Ground-state bootstrap of two planar rotors with nematic coupling

The angles φⱼ have period 2π, and nⱼ = −i ∂/∂φⱼ has no cut-off. H = n₁² + n₂² + V, with
  V = −2 cos φ₁ − 2 cos φ₂ + 2 cos(φ₁ − φ₂) − 2 cos 2φ₂ − 4 cos(2φ₁ − 2φ₂).
Bound the ground energy E₀ on both sides.

Bounds are rounded outwards (lower ones down, upper ones up). Gaps and growth factors come from the printed numbers.

The ground state is invariant under (φ₁, φ₂) → (−φ₁, −φ₂). For an angle θ, write i[H, θ] = 2κm with [θ, m] = i, and V′ = i[m, V]. The stationarity of m sin tθ is the recursion 2κt⟨m cos tθ m⟩ = ⟨V′ sin tθ⟩ − ½κt³⟨cos tθ⟩. For instance, at t = 1:
  θ = 2φ₁ − 2φ₂: κ = 8, m = 0.25n₁ − 0.25n₂, V′ = 0.5 sin φ₁ − 0.5 sin φ₂ − sin(φ₁ − φ₂) − sin 2φ₂ + 4 sin(2φ₁ − 2φ₂)
    ⟨m cos θ m⟩ = (8 + 2⟨cos 2φ₁⟩ − 2⟨cos(φ₁ − φ₂)⟩ + ⟨cos(2φ₁ − φ₂)⟩ + ⟨cos(φ₁ − 2φ₂)⟩ − 16⟨cos(2φ₁ − 2φ₂)⟩ − ⟨cos(3φ₁ − 2φ₂)⟩ − ⟨cos(2φ₁ − 3φ₂)⟩ + 2⟨cos(3φ₁ − 3φ₂)⟩ − 2⟨cos(2φ₁ − 4φ₂)⟩ − 8⟨cos(4φ₁ − 4φ₂)⟩)/64
  θ = φ₁: κ = 1, m = n₁, V′ = 2 sin φ₁ − 2 sin(φ₁ − φ₂) + 8 sin(2φ₁ − 2φ₂)
    ⟨m cos θ m⟩ = 0.5 − 0.25⟨cos φ₁⟩ − 0.5⟨cos φ₂⟩ − 0.5⟨cos 2φ₁⟩ + 0.5⟨cos(2φ₁ − φ₂)⟩ + 2⟨cos(φ₁ − 2φ₂)⟩ − 2⟨cos(3φ₁ − 2φ₂)⟩
  θ = φ₁ − φ₂: κ = 2, m = 0.5n₁ − 0.5n₂, V′ = sin φ₁ − sin φ₂ − 2 sin(φ₁ − φ₂) − 2 sin 2φ₂ + 8 sin(2φ₁ − 2φ₂)
    ⟨m cos θ m⟩ = −0.25 + 0.125⟨cos φ₁⟩ + 0.125⟨cos φ₂⟩ + 0.25⟨cos(φ₁ + φ₂)⟩ + 0.75⟨cos(φ₁ − φ₂)⟩ − 0.125⟨cos(2φ₁ − φ₂)⟩ − 0.125⟨cos(φ₁ − 2φ₂)⟩ + 0.25⟨cos(2φ₁ − 2φ₂)⟩ − 0.25⟨cos(φ₁ − 3φ₂)⟩ − ⟨cos(3φ₁ − 3φ₂)⟩

For a real periodic F, H is the local energy ε = (H exp F)/exp F plus a positive form in the operators ∂ⱼ − ∂ⱼF. Take
  F = 0.32 cos φ₁ + 0.43 cos φ₂ − 0.19 cos(φ₁ − φ₂) + 0.22 cos 2φ₂ + 0.32 cos(2φ₁ − 2φ₂)
  ∂₁F = −0.32 sin φ₁ + 0.19 sin(φ₁ − φ₂) − 0.64 sin(2φ₁ − 2φ₂)
  ∂₂F = −0.43 sin φ₂ − 0.19 sin(φ₁ − φ₂) − 0.44 sin 2φ₂ + 0.64 sin(2φ₁ − 2φ₂)
  ε = −0.68615 − 1.5983 cos φ₁ − 1.6984 cos φ₂ − 0.2304 cos 2φ₁ + 0.0836 cos(φ₁ + φ₂) + 1.8632 cos(φ₁ − φ₂) − 1.02755 cos 2φ₂ − 0.336 cos(2φ₁ − φ₂) − 0.2865 cos(φ₁ − 2φ₂) + 0.1892 cos 3φ₂ − 1.4039 cos(2φ₁ − 2φ₂) − 0.0836 cos(φ₁ − 3φ₂) + 0.0968 cos 4φ₂ + 0.2048 cos(3φ₁ − 2φ₂) + 0.2752 cos(2φ₁ − 3φ₂) − 0.2432 cos(3φ₁ − 3φ₂) + 0.2816 cos(2φ₁ − 4φ₂) + 0.4096 cos(4φ₁ − 4φ₂)
A sum of squares proves ε ≥ −4.4, so E₀ ≥ −4.4.

At level L, an operator O combines products of up to L of V's exponentials, and of up to L − 1 with one nⱼ. Every state has ⟨O†O⟩ ≥ 0, and the ground state is stationary and has ⟨O†[H, O]⟩ ≥ 0 too. The least and greatest ⟨H⟩ that they allow bound E₀, by exactly checked semidefinite duals. The gap is from the lower bound to the best trial energy, relative to the energy gained from V, −E₀ ≈ 3.13.

L | operators | lower, from ⟨O†O⟩ alone | lower | upper | gap | seconds
1 | 13 | −3.96 | −3.62 | none | 0.16 | 0.1
2 | 59 | −3.200 | −3.147 | −0.96 | 0.0045 | 2

Trial states give E₀ ≤ −2.77 (a product state) and E₀ ≤ −3.133 (all |nⱼ| ≤ 15). With constraints left out at level 2:

restriction | lower | distance from the best trial energy grows by
no product of two exponentials | −3.26 | ×9.1
no new operator uses φ₁ | −3.156 | ×1.6
no new operator uses φ₁ − φ₂ | −3.154 | ×1.5
no new operator uses 2φ₂ | −3.187 | ×3.9
no new operator uses φ₂ | −3.156 | ×1.6

The constraints bound other means too. The last two columns are uncertified.

mean of | certified at level 2, with ⟨H⟩ ≤ the trial energy | an optimum of ⟨O†O⟩ ≥ 0 at level 1 | product state
cos(2φ₁ − 2φ₂) | [0.440, 0.501] | 0.55 | 0.35
cos(φ₁ − φ₂) | [−0.40, 0.25] | −0.15 | 0.64
cos 2φ₂ | [0.517, 0.585] | 0.60 | 0.65
cos φ₁ | [−0.22, 0.44] | 0.27 | 0.72
cos φ₂ | [0.48, 0.85] | 0.51 | 0.89
n₁² | [0.52, 0.72] | 0.53 | 0.71
n₁n₂ | [−0.46, −0.31] | −0.27 | 0 within 10⁻⁴
n₂² | [0.98, 1.17] | 0.76 | 1.16

The harmonic approximation min V + ½Σω, with min V ≈ −8 and ω ≈ 2.79, 8.96, gives −2.125, which is provably too high.